Order of two Bloch levels at M in a tetragonal lattice with space group P4/mcc

A particle in the infinite continuum has H = −∇² + V, with

V = 0.2 C₁ + 0.2 C₂ + 0.2 C₃
C₁ = cos x + cos y
C₂ = cos 2x + cos 2y
C₃ = sin 2x sin y cos z − sin x sin 2y cos z

The coordinates are the phases bᵢ·r of the cell's reciprocal basis, so ∇² = ∂x² + ∂y² + 0.75∂z², with energies in units of ħ²b₁²/2m. Reciprocal vectors G = (h, j, l) have integer entries, and |G|² = h² + j² + 0.75l².

At Bloch vector k = (1/2, 1/2, 0), sector A is even under (x, y, z) → (−y, −x, z + π) and (−y, −x, −z + π), and odd under (−x, y, z + π). Sector B is even under (−x, y, z + π) and (x, y, −z), and odd under (x, −y, z + π). Bound their lowest levels, E_A and E_B, and Δ = E_B − E_A.

Bounds and percentage ranges are rounded outwards (lower limits down, upper ones up). Percentages, and bounds on Δ for this V, come from the printed numbers.

Term by term V ≥ −(0.2×2 + 0.2×2 + 0.2×2) = −1.2, and subdividing the cell proves V ≥ v = −0.584.

Sector A has symmetrized waves of kinetic energy 0.5, 2.5, 3.25, …, of which 14 are needed.

function | kinetic energy t | mean square
f₁ = sin(x/2) sin(y/2) | 0.5 | 1/4
f₂ = sin(3x/2) sin(y/2) + sin(x/2) sin(3y/2) | 2.5 | 1/2
f₃ = cos(3x/2) cos(y/2) cos z − cos(x/2) cos(3y/2) cos z | 3.25 | 1/4
f₄ = sin(5x/2) sin(y/2) + sin(x/2) sin(5y/2) | 6.5 | 1/2
f₅ = cos(5x/2) cos(y/2) cos z − cos(x/2) cos(5y/2) cos z | 7.25 | 1/4
f₆ = sin(5x/2) sin(3y/2) + sin(3x/2) sin(5y/2) | 8.5 | 1/2
f₇ = cos(5x/2) cos(3y/2) cos z − cos(3x/2) cos(5y/2) cos z | 9.25 | 1/4
f₈ = sin(7x/2) sin(y/2) + sin(x/2) sin(7y/2) | 12.5 | 1/2
f₉ = sin(5x/2) sin(5y/2) | 12.5 | 1/4
f₁₀ = cos(7x/2) cos(3y/2) cos z − cos(3x/2) cos(7y/2) cos z | 15.25 | 1/4
f₁₁ = cos(7x/2) cos(5y/2) cos z − cos(5x/2) cos(7y/2) cos z | 19.25 | 1/4
f₁₂ = sin(9x/2) sin(y/2) + sin(x/2) sin(9y/2) | 20.5 | 1/2
f₁₃ = cos(9x/2) cos(y/2) cos z − cos(x/2) cos(9y/2) cos z | 21.25 | 1/4
f₁₄ = cos(9x/2) cos(3y/2) cos z − cos(3x/2) cos(9y/2) cos z | 23.25 | 1/4

C₁f₁ = −f₁ + (1/2) f₂
C₂f₁ = −(1/2) f₂ + (1/2) f₄
C₃f₁ = (1/4) f₃ − (1/4) f₅ + (1/4) f₇
Vf₁ = −0.2 f₁ + 0.05 f₃ + 0.1 f₄ − 0.05 f₅ + 0.05 f₇
C₁f₄ = (1/2) f₂ − (1/2) f₄ + (1/2) f₆ + (1/2) f₈
C₂f₄ = f₁ − (1/2) f₆ + f₉ + (1/2) f₁₂
C₃f₄ = (1/4) f₃ − (1/4) f₇ + (1/4) f₁₀ − (1/4) f₁₁ − (1/4) f₁₃ + (1/4) f₁₄
Vf₄ = 0.2 f₁ + 0.1 f₂ + 0.05 f₃ − 0.1 f₄ − 0.05 f₇ + 0.1 f₈ + 0.2 f₉ + 0.05 f₁₀ − 0.05 f₁₁ + 0.1 f₁₂ − 0.05 f₁₃ + 0.05 f₁₄

So f₁ has energy θ = 0.5 − 0.2 = 0.3, and squared couplings (after normalization) w₃ = 0.05² = 0.0025, w₄ = 0.1²×2 = 0.02, w₅ = 0.05² = 0.0025 and w₇ = 0.05² = 0.0025. Orthogonal to f₁ and f₄, H ≥ t + v ≥ 2.5 − 0.584 = 1.916. So E = 0.2949 is a lower bound if the Schur complement of H − E on f₁ and f₄ is nonnegative. Each other function lowers that by at most the product of its couplings over t + v − E, which leaves 1/4 × [[a, b], [b, c]], with
a = 0.0051 − 0.0025/2.3711 − 0.0025/6.3711 − 0.0025/8.3711 ≥ 0.00335
c = 12.2102 − 0.02/1.6211 − 0.0025/2.3711 − 0.0025/8.3711 − 0.06/11.6211 − 0.0025/14.3711 − 0.0025/18.3711 − 0.02/19.6211 − 0.0025/20.3711 − 0.0025/22.3711 ≥ 12.18978
|b| = |0.2 − 0.0025/2.3711 + 0.0025/8.3711| ≤ 0.19925
As a > 0 and ac ≥ b², E_A ≥ 0.2949. From above, f₁ + u f₄ has energy (0.3 + 0.4 u + 12.8 u²)/(1 + 2 u²), and u = −0.016 gives E_A ≤ 0.2968.

Sector B starts at t = 0.5, 1.25, 2.5, …, of which 19 are needed.

function | t | mean square
g₁ = cos(x/2) sin(y/2) | 0.5 | 1/4
g₂ = sin(x/2) cos(y/2) cos z | 1.25 | 1/8
g₃ = cos(3x/2) sin(y/2) | 2.5 | 1/4
g₄ = cos(x/2) sin(3y/2) | 2.5 | 1/4
g₅ = sin(3x/2) cos(y/2) cos z | 3.25 | 1/8
g₆ = sin(x/2) cos(3y/2) cos z | 3.25 | 1/8
g₇ = cos(3x/2) sin(3y/2) | 4.5 | 1/4
g₈ = sin(3x/2) cos(3y/2) cos z | 5.25 | 1/8
g₉ = cos(5x/2) sin(y/2) | 6.5 | 1/4
g₁₀ = cos(x/2) sin(5y/2) | 6.5 | 1/4
g₁₁ = sin(5x/2) cos(y/2) cos z | 7.25 | 1/8
g₁₂ = sin(x/2) cos(5y/2) cos z | 7.25 | 1/8
g₁₃ = cos(3x/2) sin(5y/2) | 8.5 | 1/4
g₁₄ = sin(5x/2) cos(3y/2) cos z | 9.25 | 1/8
g₁₅ = sin(3x/2) cos(5y/2) cos z | 9.25 | 1/8
g₁₆ = cos(7x/2) sin(y/2) | 12.5 | 1/4
g₁₇ = sin(7x/2) cos(y/2) cos z | 13.25 | 1/8
g₁₈ = sin(5x/2) cos(5y/2) cos z | 13.25 | 1/8
g₁₉ = sin(7x/2) cos(3y/2) cos z | 15.25 | 1/8

C₁g₁ = (1/2) g₃ + (1/2) g₄
C₂g₁ = (1/2) g₃ − (1/2) g₄ + (1/2) g₉ + (1/2) g₁₀
C₃g₁ = (1/4) g₅ − (1/4) g₆ − (1/2) g₈ + (1/4) g₁₁ + (1/4) g₁₂ − (1/4) g₁₄ + (1/4) g₁₅
Vg₁ = 0.2 g₃ + 0.05 g₅ − 0.05 g₆ − 0.1 g₈ + 0.1 g₉ + 0.1 g₁₀ + 0.05 g₁₁ + 0.05 g₁₂ − 0.05 g₁₄ + 0.05 g₁₅
C₁g₃ = (1/2) g₁ − (1/2) g₃ + (1/2) g₇ + (1/2) g₉
C₂g₃ = (1/2) g₁ − (1/2) g₇ + (1/2) g₁₃ + (1/2) g₁₆
C₃g₃ = (1/4) g₂ − (1/4) g₁₂ − (1/4) g₁₄ + (1/4) g₁₇ + (1/4) g₁₈ − (1/4) g₁₉
Vg₃ = 0.2 g₁ + 0.05 g₂ − 0.1 g₃ + 0.1 g₉ − 0.05 g₁₂ + 0.1 g₁₃ − 0.05 g₁₄ + 0.1 g₁₆ + 0.05 g₁₇ + 0.05 g₁₈ − 0.05 g₁₉

Here θ = 0.5, and w₃ = 0.2² = 0.04, w₅ = 0.05²/2 = 0.00125, w₆ = 0.05²/2 = 0.00125, w₈ = 0.1²/2 = 0.005, w₉ = 0.1² = 0.01, w₁₀ = 0.1² = 0.01, w₁₁ = 0.05²/2 = 0.00125, w₁₂ = 0.05²/2 = 0.00125, w₁₄ = 0.05²/2 = 0.00125 and w₁₅ = 0.05²/2 = 0.00125. Keeping g₁ and g₃, with E = 0.4727 below 1.25 − 0.584:
a = 0.0273 − 0.0025/2.1933 − 0.005/4.1933 − 0.02/5.4433 − 0.0025/6.1933 − 0.0025/8.1933 ≥ 0.02058
c = 1.9273 − 0.00125/0.1933 − 0.01/5.4433 − 0.00125/6.1933 − 0.01/7.4433 − 0.00125/8.1933 − 0.01/11.4433 − 0.0025/12.1933 − 0.00125/14.1933 ≥ 1.91613
|b| = |0.2 − 0.01/5.4433 + 0.00125/6.1933 − 0.00125/8.1933| ≤ 0.19822
As a > 0 and ac ≥ b², E_B ≥ 0.4727. From above, g₁ + u g₃ has energy (0.5 + 0.4 u + 2.4 u²)/(1 + u²), and u = −0.1 gives E_B ≤ 0.4793.

So far 0.1759 ≤ Δ ≤ 0.1844, which already puts A lower. Now let P project on a sector's n functions of least kinetic energy, listed above or not. Ritz's upper bound ignores the rest. Schur's lower bound keeps the couplings to them, but lowers V to −0.584 among them. Aronszajn's lowers W = V + 0.584 ≥ 0 to WP(PWP)⁻¹PW, and also bounds the second level, which Temple's inequality needs.

sector | n | Ritz (upper) | Schur | Aronszajn | Temple | (upper − best lower)/splitting | time
A | 1 | 0.3000 | 0.2946 | 0.2947 | 0.2829 | 3.0% | 4 ms
A | 3 | 0.2992 | 0.2949 | 0.2949 | 0.2871 | 2.4% | 4 ms
A | 7 | 0.29593 | 0.29517 | 0.29518 | 0.29332 | 0.42% | 4 ms
A | 17 | 0.29522004 | 0.29521917 | 0.29521917 | 0.29521277 | 0.00049% | 5 ms
B | 1 | 0.500 | 0.465 | 0.467 | 0.063 | 19% | 4 ms
B | 4 | 0.4792 | 0.4728 | 0.4729 | 0.4378 | 3.5% | 4 ms
B | 9 | 0.4772 | 0.4730 | 0.4731 | 0.4458 | 2.3% | 4 ms
B | 23 | 0.473468 | 0.473447 | 0.473447 | 0.473139 | 0.012% | 4 ms
B | 51 | 0.47344900 | 0.47344845 | 0.47344845 | 0.47343452 | 0.00031% | 10 ms

Hence 0.17822841 ≤ Δ ≤ 0.17822983, and A is lower. Among all the levels at this k (uncertified), E_A is band 1 and E_B is shared by bands 2 and 3.

First-order perturbation theory gives Δ = 0.2. Second order gives 0.3 − 0.0025/2.75 − 0.02/6 − 0.0025/6.75 − 0.0025/8.75 ≈ 0.295101 for A, which is provably too low, by 0.066% to 0.067% of |Δ|. For B it gives 0.5 − 0.04/2 − 0.0025/2.75 − 0.005/4.75 − 0.02/6 − 0.0025/6.75 − 0.0025/8.75 ≈ 0.474049, which is provably too high, by about 0.34% of |Δ|.

By Hellmann–Feynman, ⟨C⟩ is a level's slope in that term's amplitude. Every term has mean 0 in g₁. The means in the converged states are uncertified, and the last column is proved.

term | mean in f₁ | in state A | in state B | Δ without the term
C₁ | −1 | −1.00 | −0.10 | [−0.000933, −0.000932]
C₂ | 0 | −0.04 | −0.14 | [0.198, 0.199]
C₃ | 0 | −0.02 | −0.03 | [0.179, 0.180]

Removing C₁ reverses the order.